A Landau-level droplet of five spin-polarized fermions at L = 18 with inverse-square repulsion: bounds from smaller clusters

Five spin-polarized fermions in the plane are restricted to one Landau level, with orbitals of angular momentum 0, 1, 2, … and total angular momentum L = 18, which leaves 18 states. A pair of relative angular momentum m (odd) has the energy V_m = 1/m, which is 1/r² in the lowest level, scaled. Bound the least interaction energy E.

Bounds are rounded outwards (lower ones down, upper ones up), the certificate's constant down, and the first term of each S(x) up. Gaps come from the printed numbers.

The energy is Σ V_m n_m, where n_m ≥ 0 is the mean number of pairs with that m, so conditions on the n_m bound it from below. The m of the 10 pairs sum to 5/2 times the part of L that isn't in the centre of mass, so Σ m n_m ≤ 5·18/2 = 45, a mean m ≤ 9/2. The optimum, on the convex hull of V_m, is n₃ = 2.5 and n₅ = 7.5, with V₃ = 1/3 and V₅ = 0.2, so E ≥ 2.5·(1/3) + 7.5·0.2 → 2.33.

The guiding-centre structure factor at wave number √x is a mean square. Averaged over directions, that says S(x) = 2.5 exp(x/2) + Σ n_m L_m(x) ≥ 0, with Laguerre's L_m. With the first term rounded up, that optimum has S(0.7) ≈ 3.55 + 2.5·(−0.422) + 7.5·(−0.573) ≈ −1.8. Imposing it at 19 points up to x = 5 gives 2.93, at n₁ ≈ 0.203, n₃ ≈ 7.46, n₉ ≈ 1.66 and n₁₁ ≈ 0.682 (rounded afterwards). The rounded certificate is V_m ≥ 0.9656 − 0.0946 m + 0.645 L_m(0.8) + 0.015 L_m(1) for m = 1, 3, …, 17, so E ≥ 10·0.9656 − 0.0946·45 − 0.645·3.73 − 0.015·4.13 ≥ 2.93.

Clusters give another bound. Let e_k(M) be the least energy of k particles with angular momentum M. Any k of the five have the same energy per pair as the whole, and a mean internal M ≤ 18(k − 1)/4, so the lower convex hull of e_k over all M ≤ 18 bounds that energy. Only M near the mean are listed, but the hull also takes in the others, bounded by diagonalization or by the hull for k − 1.
k = 3, mean M ≤ 9: for M = 4 to 14, e₃ ≥ 2.5, 2, 1.3, 1.3, 1.3, 0.7543, 0.7543, 0.7236, 0.55, 0.55, 0.5452. The hull rests on M = 9, so E ≥ (10/3)·0.7543 ≥ 2.51.
k = 4, mean M ≤ 27/2: for M = 9 to 18, e₄ ≥ 3.3333, 2.7362, 2.7362, 2.4621, 2.4107, 1.817, 1.817, 1.7725, 1.7541, 1.2795. The hull rests on M = 10 and 14, so E ≥ (10/6)·[(1/8)·2.7362 + (7/8)·1.817] ≥ 3.21.

From above, the best single configuration, in the orbitals 0, 3, 4, 5, 6, has n₁, n₃, …, n₁₅ ≈ 2.63, 3.05, 1.33, 1.34, 1.19, 0.45, 0, 0 and, from all its unrounded n_m, E ≤ 4.29. Diagonalization gives 1.90, 3.52, 2.02, 1.10, 0.82, 0.45, 0.16, 0.02 and E ≤ 3.79.
bound | largest matrix | E ≥ | gap/3.79 | time
pairs | 1 | 2.33 | 39% | –
pairs and S(x) | 1 | 2.93 | 23% | 3 ms
k = 3 | 16 | 2.51 | 34% | 20 ms
k = 4 | 34 | 3.21 | 15% | 10 ms

For L = 15 to 20, the best of these methods, rerun at each L, put E in [4.08, 4.53], [3.79, 4.53], [3.50, 4.30], [3.21, 3.79], [2.97, 3.79], [2.80, 3.31].